Building the Kantorovich potential of four electrons on 13 sites of a square lattice

A finite lattice model has four electrons, at most two per site. The sites are A (1,0), B (2,0), C (0,1), D (1,1), E (2,1), F (0,2), G (1,2), H (2,2), J (0,3), K (1,3), L (2,3), M (0,4), P (1,4):

    A B
  C D E
  F G H
  J K L
  M P

The Coulomb pair energy 36/r is rounded to w = 36, 25, 18, 16, 13, 12, 11, 10, 9, 9, 8 at squared distances r² = 1, 2, 4, 5, 8, 9, 10, 13, 16, 17, 20. A pair on one site has w = 50. The mean occupations are ρ = A 0.2, B 0.2, C 0.2, D 0.2, E 0.2, F 0.4, G 0.2, H 0.2, J 0.4, K 0.4, L 0.4, M 0.6, P 0.4. A plan is a mixture of configurations (lists of occupied sites) with these means, and V is the least mean repulsion of any plan. No quantum state with these occupations has less.

The pair energies are
   A  B  C  D  E  F  G  H  J  K  L  M  P
A 50 36 25 36 25 16 18 16 11 12 11  9  9
B    50 16 25 36 13 16 18 10 11 12  8  9
C       50 36 18 36 25 16 18 16 13 12 11
D          50 36 25 36 25 16 18 16 11 12
E             50 16 25 36 13 16 18 10 11
F                50 36 18 36 25 16 18 16
G                   50 36 25 36 25 16 18
H                      50 16 25 36 13 16
J                         50 36 18 36 25
K                            50 36 25 36
L                               50 16 25
M                                  50 36
P                                     50

Given any potential u on the sites, call a configuration's repulsion minus its sum of u its net energy. If c is the lowest of the 1651 net energies, averaging gives V ≥ c + Σ u_i ρ_i. Start from u = 0. The lowest configuration is BCLM, so V ≥ c = 16 + 12 + 8 + 13 + 12 + 16 = 77.

If every lowest configuration has at most k electrons in a set S, but ρ(S) > k, raising u on S by δ gains δ(ρ(S) − k), until a fuller configuration ties. Each step scans many sets for an S with a large gain. It lists the configurations that are lowest, then one that ties with them soonest and its present net energy.
1. S = DGJK has ρ = 1.2 but gets none from BCLM. BCJL has 1 there, at 87, so δ = 10. Now u = (0, 0, 0, 10, 0, 0, 10, 0, 10, 10, 0, 0, 0), c = 77, V ≥ 89.
2. S = EFGHKLP has ρ = 2.2 but gets 1 from BCJL, BCLM, BDJL, BDJP. AHJP has 2 there, at 93 − 10 = 83, so δ = 6. Now u = (0, 0, 0, 10, 6, 6, 16, 6, 10, 16, 6, 0, 6), c = 71, V ≥ 96.2.
3. S = CDFGHJKLMP has ρ = 3.4 but gets 3 from AHJP, BCJL, BCLM, BDJL, BDJP, BFLM, BGJP, BGLM. DHJP has 4 there, at 110 − 10 − 6 − 10 − 6 = 78, so δ = 7. Now u = (0, 0, 7, 17, 6, 13, 23, 13, 17, 23, 13, 7, 13), c = 50, V ≥ 99.
4. S = EFGHJKM has ρ = 2.4 but gets at most 2 from AHJP, BCJL, BCLM, BDJL, BDJP, BFLM, BGJP, BGLM, DHJP. CEKM has 3 there, at 97 − 7 − 6 − 23 − 7 = 54, so δ = 4. Now u = (0, 0, 7, 17, 10, 17, 27, 17, 21, 27, 13, 11, 13), c = 42, V ≥ 100.6.
5. S = KLP has ρ = 1.2 but gets 1 from AHJP, BFLM, BGJP, BGLM, CEKM, DHJP. BFLP has 2 there, at 91 − 17 − 13 − 13 = 48, so δ = 6. Now u = (0, 0, 7, 17, 10, 17, 27, 17, 21, 33, 19, 11, 19), c = 36, V ≥ 101.8.
6. S = FJK has ρ = 1.2 but gets at most 1 from AHJP, BFLM, BFLP, BGJP, BGLM, CEKM, DHJP, DJLP. BFKM has 2 there, at 100 − 17 − 33 − 11 = 39, so δ = 3. Now u = (0, 0, 7, 17, 10, 20, 27, 17, 24, 36, 19, 11, 19), c = 33, V ≥ 102.4.
7. S = GHKL has ρ = 1.2 but gets 1 from AHJP, BFKM, BFLM, BFLP, BGJP, CEKM, DHJP, DJLP, EFKM. AHKM has 2 there, at 100 − 17 − 36 − 11 = 36, so δ = 3. Now u = (0, 0, 7, 17, 10, 20, 30, 20, 24, 39, 22, 11, 19), c = 30, V ≥ 103.
8. S = ACDFG has ρ = 1.2 but gets at most 1 from 15 configurations. AFHP has 2 there, at 91 − 20 − 20 − 19 = 32, so δ = 2. Now u = (2, 0, 9, 19, 10, 22, 32, 20, 24, 39, 22, 11, 19), c = 28, V ≥ 103.4.

No set is short now, yet the lowest configurations still can't be mixed into ρ. Maximizing over all potentials at once, a linear program, gives u = (−2, −5, 9, 11, 5, 22, 30, 15, 36, 40, 23, 36, 35), c = 7 and V ≥ 103.6. Its lowest configurations do yield a plan, which attains that bound:
probability | configuration | repulsion | sum of u
0.2 | AGJP | 18 + 11 + 9 + 25 + 18 + 25 = 106 | 99
0.2 | BFLM | 13 + 12 + 8 + 16 + 18 + 16 = 83 | 76
0.2 | CHKM | 16 + 16 + 12 + 25 + 13 + 25 = 107 | 100
0.2 | DJLP | 16 + 16 + 12 + 18 + 25 + 25 = 112 | 105
0.2 | EFKM | 16 + 16 + 10 + 25 + 18 + 25 = 110 | 103
Hence V = 0.2·106 + 0.2·83 + 0.2·107 + 0.2·112 + 0.2·110 = 103.6, which is 88.2 below the mean field, ½Σ_ij w_ij ρ_i ρ_j = 191.8. Relative to that 88.2, the gap was 30% initially, 8.4% after step 2, 3.4% after step 4, 1.4% after step 6 and 0.23% after step 8.

A state with this density exceeds V by its mean net energy above c. The next configurations are AGLM (1 above), AJLM (1 above), BCKM (1 above), CGMP (1 above), EFLM (1 above) and AFKM (2 above), which ties with seven others. So any state with this density, quantum or classical, whose repulsion is at most 103.7 has at least 90% of its probability on the 15 lowest ones.